Ising model on the Shastry–Sutherland lattice, with J₁, J₂, J₄, W₁, W₂ and h

The infinite Shastry–Sutherland lattice has sites (1,−2), (−2,−1), (2,1), (−1,2), repeated with periods (6,0) and (0,6), with metric R² = x² + y². Each site has a spin σ = ±1, and H = Σ J σᵢσⱼ + Σ W σᵢσⱼσₖ − Σ h σᵢ, counting each pair once, with couplings labelled by symmetry class. W₁ acts on every image of the triangle (2,1), (−1,2), (1,4) (1 per site). W₂ acts on every image of the right triangle (1,−2), (2,1), (−1,2) (2 per site).

class | R² | example | pairs per site
1 | 8 | (4,−1) to (2,1) | 1/2
2 | 10 | (2,1) to (−1,2) | 2
4 | 32 | (1,−2) to (5,2) | 1/2

Bound the ground-state energy per site, E₀, for (J₁, J₂, J₄, W₁, W₂, h) = (3, 2, 1, 1, 1, 5), (10, 4, 1, −3, −2, 1), (10, 2, −4, 1, −1, 1), (−6, 2, 7, −2, −1, 4) and (−10, 6, 2, 3, 1, 34).

With spatial averages M = ⟨σ⟩, C = ⟨σᵢσⱼ⟩ and T = ⟨σᵢσⱼσₖ⟩, the energy per site is E = (1/2)J₁C₁ + 2J₂C₂ + (1/2)J₄C₄ + W₁T₁ + 2W₂T₂ − hM. An inequality that holds in every state of a small cluster can be averaged over all the cluster's symmetry images. That makes it a linear constraint on these moments in any configuration, periodic or not. Below, a, b, c, … are the values on a cluster's sites, in order, and brackets give the classes of their pairs. Each step adds a constraint that the last optimum violates, and minimizes E again. The steps were picked from a wider search, with the final certificate known.

For (3, 2, 1, 1, 1, 5), E = −5M + (3/2)C₁ + 4C₂ + (1/2)C₄ + T₁ + 2T₂. Term by term, E ≥ −14 at the moments (M, C₁, C₂, C₄, T₁, T₂) = (1, −1, −1, −1, −1, −1).
On the pair a (2,1), b (−1,2) [in class 2], L₁ = ⟨(1−a)(1−b)⟩ = 1 − 2M + C₂ ≥ 0. It was −2 at the last optimum; now linear programming gives E ≥ −9 at (0, −1, −1, −1, −1, −1).
On the triangle a (2,1), b (−1,2), c (1,4) [bc in class 1; ab, ac in 2], ⟨(a+b+c)²⟩ = 3 + 2C₁ + 4C₂ ≥ 1, as the sum is odd, so L₂ = 1 + C₁ + 2C₂ ≥ 0. It was −2; now E ≥ −15/2 at (1/2, −1, 0, −1, −1, −1).
On (4,−1), (2,1) [in class 1], L₃ = ⟨(1−a)(1−b)⟩ = 1 − 2M + C₁ ≥ 0. It was −1; now E ≥ −7 at (1/3, −1/3, −1/3, −1, −1, −1).
On (1,−2), (5,2) [in class 4], L₄ = ⟨(1−a)(1−b)⟩ = 1 − 2M + C₄ ≥ 0. It was −2/3; now E ≥ −20/3 at (1/3, −1/3, −1/3, −1/3, −1, −1).
On the rhombus a (1,−2), b (4,−1), c (2,1), d (5,2) [bc in 1; ab, ac, bd, cd in 2; ad in 4], ⟨(a+b+c+d−1)²⟩ = 5 − 8M + 2C₁ + 8C₂ + 2C₄ ≥ 1, so L₅ = 2 − 4M + C₁ + 4C₂ + C₄ ≥ 0. It was −4/3; now E ≥ −6 at (1/3, −1/3, −1/3, 1, −1, −1).
On the square a (1,−2), b (−2,−1), c (2,1), d (−1,2), add these lines, whose means follow the arrows:
  ab + ac + bd + cd → 4C₂
  2(abc + abd + acd + bcd) → 8T₂
Over 2⁴ states the least sum is −4, so L₆ = 1 + C₂ + 2T₂ ≥ 0. It was −4/3; now E ≥ −14/3 at (1/3, −1/3, −1/3, 1, −1, −1/3).
The certificate is E + 14/3 = (1/3)L₁ + (5/6)L₃ + (2/3)L₅ + L₆ + (1/6)(1 − C₄) + (1 + T₁), in which no term is negative. From above, a search of periodic cells suggests σ = −1 only where y ≡ 1, 5 mod 9 (12-site cell). Per cell 4 of 6, 16 of 24 and 0 of 6 pairs are antiparallel, which matches the optimum, so E₀ = −14/3.
Relative to the ordering energy (a uniformly random configuration’s energy minus this one’s), 14/3, the gap went 200%, 93%, 61%, 50%, 43%, 29%, 0, and dropping one constraint reopens it to 7.1% (L₁), 21% (L₃), 14% (L₅) or 29% (L₆). For general couplings the multipliers are (W₂ + 2h − 2J₁ − 2J₂)/3 on L₁, (2J₁ − 4J₂ + 2W₂ + h)/6 on L₃, (J₁ + 4J₂ − 2W₂ − h)/6 on L₅, W₂ on L₆, (J₁ + 4J₂ − 3J₄ − 2W₂ − h)/6 on (1 − C₄) and W₁ on (1 + T₁). Varying h alone, the proof holds for 9/2 ≤ h ≤ 6.

For (10, 4, 1, −3, −2, 1), E = −M + 5C₁ + 8C₂ + (1/2)C₄ − 3T₁ − 4T₂. With L₁ to L₆, E ≥ −25/2 at (0, −1, 0, −1, 1, 1).
On (2,1), (−1,2), (1,4) [bc in 1; ab, ac in 2; abc in T₁], L₇ = ⟨(1−a)(1−b)(1−c)⟩ = 1 − 3M + C₁ + 2C₂ − T₁ ≥ 0. It was −1; now E ≥ −73/6 at (−1/3, −1, 0, −1, 1, 1).
On the sites of L₃, L₈ = ⟨(1+a)(1+b)⟩ = 1 + 2M + C₁ ≥ 0. It was −2/3; now E ≥ −23/2 at (−1/3, −1/3, −1/3, −1, 1, 1).
On the sites of L₄, L₉ = ⟨(1+a)(1+b)⟩ = 1 + 2M + C₄ ≥ 0. It was −2/3; now E ≥ −67/6 at (−1/3, −1/3, −1/3, −1/3, 1, 1).
On the sites of L₅, ⟨(a+b+c+d+1)²⟩ = 5 + 8M + 2C₁ + 8C₂ + 2C₄ ≥ 1, so L₁₀ = 2 + 4M + C₁ + 4C₂ + C₄ ≥ 0. It was −4/3; now E ≥ −21/2 at (−1/3, −1/3, −1/3, 1, 1, 1).
On the sites of L₆, add:
  ab + ac + bd + cd → 4C₂
  −2(abc + abd + acd + bcd) → −8T₂
Over 2⁴ states the least sum is −4, so L₁₁ = 1 + C₂ − 2T₂ ≥ 0. It was −4/3; now E ≥ −81/10 at (−1/5, −3/5, 0, −3/5, 1, 1/2).
On the sites of L₇, L₁₂ = ⟨(1−a)(1+b)(1+c)⟩ = 1 + M + C₁ − 2C₂ − T₁ ≥ 0. It was −4/5; now E ≥ −47/6 at (−1/3, −1/3, −1/3, 1, 1, 1/3).
The certificate is E + 47/6 = (7/3)L₇ + (11/6)L₈ + (1/2)L₁₀ + 2L₁₁ + (1/3)L₁₂ + (1/3)(1 − T₁). Take σ = +1 only where y ≡ 1, 5 mod 9 (12-site cell). Per cell 4 of 6, 16 of 24 and 0 of 6 pairs are antiparallel, which matches the optimum, so E₀ = −47/6.
Relative to the ordering energy, 47/6, the gap went 60%, 55%, 47%, 43%, 34%, 3.4%, 0, and dropping one constraint reopens it to 19% (L₇), 8.5% (L₁₀), 34% (L₁₁) or 3.4% (L₁₂). Dropping just L₈ costs nothing. The simpler choice of σ = −1 only where y ≡ 0, 3 mod 4 (8-site cell) has moments (0, −1, 0, 1, 0, 0), so the certificate's nonzero terms are L₁₀ = 2, L₁₁ = 1 and 1 − T₁ = 1, and it lies (1/2)·2 + 2·1 + (1/3)·1 = 10/3 above the lower bound.

For (10, 2, −4, 1, −1, 1), E = −M + 5C₁ + 4C₂ − 2C₄ + T₁ − 2T₂. With L₁ to L₁₂, E ≥ −9 at (0, −1, 0, 1, −1, 1/2).
On the sites of L₇, L₁₃ = ⟨(1+a)(1−b)(1−c)⟩ = 1 − M + C₁ − 2C₂ + T₁ ≥ 0. It was −1; now E ≥ −8 at (0, −1, 0, 1, 0, 1/2).
On a (1,−2), b (2,1), c (−1,2), d (5,2), e (1,4), add:
  ce → C₁
  −ad → −C₄
  −(abc + bde) → −2T₂
Over 2⁵ states the least sum is −2, so L₁₄ = 2 + C₁ − C₄ − 2T₂ ≥ 0. It was −1; now E ≥ −7 at (1/3, −1/3, −1/3, 1, −1, 1/3).
The certificate is E + 7 = 3L₂ + L₁₃ + L₁₄ + (1 − C₄). Take σ = −1 only where y ≡ 0, 3 mod 4 (8-site cell). Per cell 4 of 4, 8 of 16 and 0 of 4 pairs are antiparallel, and the moments are (0, −1, 0, 1, 0, 0), so E₀ = −7.
Relative to the ordering energy, 7, the gap went 29%, 14%, 0, and dropping one constraint reopens it to 43% (L₂), 14% (L₁₃) or 14% (L₁₄). The simpler choice of σ = −1 only where x ≡ 0 mod 2 (4-site cell) has moments (0, 1, −1, 1, 0, 0), so the certificate's nonzero terms are L₁₃ = 4 and L₁₄ = 2, and it lies 4 + 2 = 6 above the lower bound.

For (−6, 2, 7, −2, −1, 4), E = −4M − 3C₁ + 4C₂ + (7/2)C₄ − 2T₁ − 2T₂. With L₁ to L₁₄, E ≥ −11 at (0, 1, −1/2, −1, 1, 1/4).
On (1,−2), (2,1), (5,2) [ab, bc in 2; ac in 4], (a+b+c)² ≥ 1 gives L₁₅ = 1 + 2C₂ + C₄ ≥ 0. It was −1; now E ≥ −19/2 at (1/5, 1, −1/5, −3/5, 1, 2/5).
On (2,1), (−1,2), (1,4) [bc in class 1; abc in T₁], ⟨(1+a)(1−b)(1+c) + (1+a)(1+b)(1−c)⟩ = 2 + 2M − 2C₁ − 2T₁, so L₁₆ = 1 + M − C₁ − T₁ ≥ 0. It was −4/5; now E ≥ −49/6 at (1/3, 1, −1/3, −1/3, 1/3, 1/3).
On the sites of L₁₄, add:
  −(b + c + e) − 2(a + d) → −7M
  −ce → −C₁
  2(ab + bd) + bc + be → 6C₂
  2ad → 2C₄
  −bce → −T₁
  −2(abc + bde) → −4T₂
Over 2⁵ states the least sum is −5, so L₁₇ = 5 − 7M − C₁ + 6C₂ + 2C₄ − T₁ − 4T₂ ≥ 0. It was −8/3; now E ≥ −15/2 at (0, 1, 0, −1, 0, 1/2).
On the sites of L₁₄, add:
  −ce → −C₁
  ad → C₄
  −(abc + bde) → −2T₂
Over 2⁵ states the least sum is −2, so L₁₈ = 2 − C₁ + C₄ − 2T₂ ≥ 0. It was −1; now E ≥ −101/14 at (1/7, 1, −1/7, −5/7, 1/7, 1/7).
On a (1,−2), b (−2,−1), c (2,1), d (−1,2), e (5,2), f (1,4), g (−2,5), add:
  g − 2(b + d) − 5(a + e) → −13M
  −5df → −5C₁
  4ab + 3(ac + cd + ce) + 2bd + cf + dg + fg → 18C₂
  10ae + 2cg → 12C₄
  2bc − (ad + ef) → 0, in a further class 3, with R² = 20
  4be − 2(ag + eg) → 0, in a further class 7, with R² = 58
  −dfg − 2cdf → −3T₁
  −2bcd − 5(acd + cef) → −12T₂
Over 2⁷ states the least sum is −19, so L₁₉ = 19 − 13M − 5C₁ + 18C₂ + 12C₄ − 3T₁ − 12T₂ ≥ 0. It was −8/7; now E ≥ −71/10 at (1/5, 1, −1/5, −3/5, 1/5, 0).
The certificate is E + 71/10 = (7/5)L₄ + (1/2)L₁₅ + (3/2)L₁₆ + (1/5)L₁₇ + (1/10)L₁₉ + (4/5)(1 − C₁). Take σ = −1 only at (1,−8), (−7,−4), (−1,−4), (−5,−2), (1,−2), (4,−1), (10,−1), (2,1), (8,1), (−7,2), (−5,4), (10,5), (8,7), (5,8), (−2,11), (−4,13), with periods (18,−6), (6,18) (40-site cell). Per cell 0 of 20, 48 of 80 and 16 of 20 pairs are antiparallel, which matches the optimum, so E₀ = −71/10.
Relative to the ordering energy, 71/10, the gap went 55%, 34%, 15%, 5.6%, 1.6%, 0, and dropping one constraint reopens it to 20% (L₄), 2.8% (L₁₅), 17% (L₁₆), 2.5% (L₁₇) or 1.6% (L₁₉). As M = 1/5 − (3/10)L₄ − (3/20)L₁₇ + (1/20)L₁₉ − (1/10)(1 − C₁), any configuration within ε of E₀ has 1/5 − (3/4)ε ≤ M ≤ 1/5 + (1/2)ε.

For (−10, 6, 2, 3, 1, 34), E = −34M − 5C₁ + 12C₂ + C₄ + 3T₁ + 2T₂. With L₁ to L₁₉, E ≥ −27 at (3/5, 1, 1/5, 1/5, −1, −3/5).
On the sites of L₁₆, ⟨(1−a)(1−b)(1+c) + (1−a)(1+b)(1−c)⟩ = 2 − 2M − 2C₁ + 2T₁, so L₂₀ = 1 − M − C₁ + T₁ ≥ 0. It was −8/5; now E ≥ −25 at (1, 1, 1, 1, 1, −1).
On (1,−2), (2,1), (−1,2) [bc in class 2; abc in T₂], ⟨(1−a)(1−b)(1+c) + (1−a)(1+b)(1−c)⟩ = 2 − 2M − 2C₂ + 2T₂, so L₂₁ = 1 − M − C₂ + T₂ ≥ 0. It was −2; now E ≥ −43/2 at (1/2, 1, 0, 0, 1/2, −1/2).
On the sites of L₁₉, add:
  −(a + b + d + e) → −4M
  −2df → −2C₁
  cf + fg − cd → C₂
  2ae → 2C₄
  bg − de → 0, in a further class 6, with R² = 36
  be − eg → 0, in class 7
  −(cdf + dfg) → −2T₁
  2cef + abc + abd + acd + bcd → 6T₂
Over 2⁷ states the least sum is −7, so L₂₂ = 7 − 4M − 2C₁ + C₂ + 2C₄ − 2T₁ + 6T₂ ≥ 0. It was −1; now E ≥ −193/9 at (5/9, 1, 1/9, 1/9, 5/9, −1/3).
The certificate is E + 193/9 = (245/18)L₁ + (8/9)L₄ + (28/9)L₂₀ + (5/3)L₂₁ + (1/18)L₂₂ + (16/9)(1 − C₁). Take σ = −1 only at (−7,−4), (−5,−2), (4,−1), (2,1), (10,5), (8,7), (−1,8), (1,10), with periods (18,0), (0,18) (36-site cell). Per cell 0 of 18, 32 of 72 and 8 of 18 pairs are antiparallel, which matches the optimum, so E₀ = −193/9.
Relative to the ordering energy, 193/9, the gap went 26%, 17%, 0.26%, 0, and dropping one constraint reopens it to 3.0% (L₄), 22% (L₂₀), 10% (L₂₁) or 0.26% (L₂₂). Dropping just L₁ costs nothing. For general couplings the multipliers are (8J₂ − 7J₄ − 7W₁ − 6W₂ + 7h)/18 on L₁, (7J₄ + 2h − 8J₂ − 2W₁ − 12W₂)/18 on L₄, (4J₂ + J₄ + 10W₁ + 6W₂ − h)/9 on L₂₀, (h − 4J₂ − J₄ − W₁)/3 on L₂₁, (4J₂ + J₄ + W₁ + 6W₂ − h)/18 on L₂₂ and (4h − 9J₁ − 16J₂ − 4J₄ − 22W₁ − 24W₂)/18 on (1 − C₁). Varying W₂ alone, the proof holds for 5/6 ≤ W₂ ≤ 7/3. Below 5/6 the structure is beaten by σ = +1 everywhere, with moments (1, 1, 1, 1, 1, 1).

The searches whose results were kept took 0.9 s.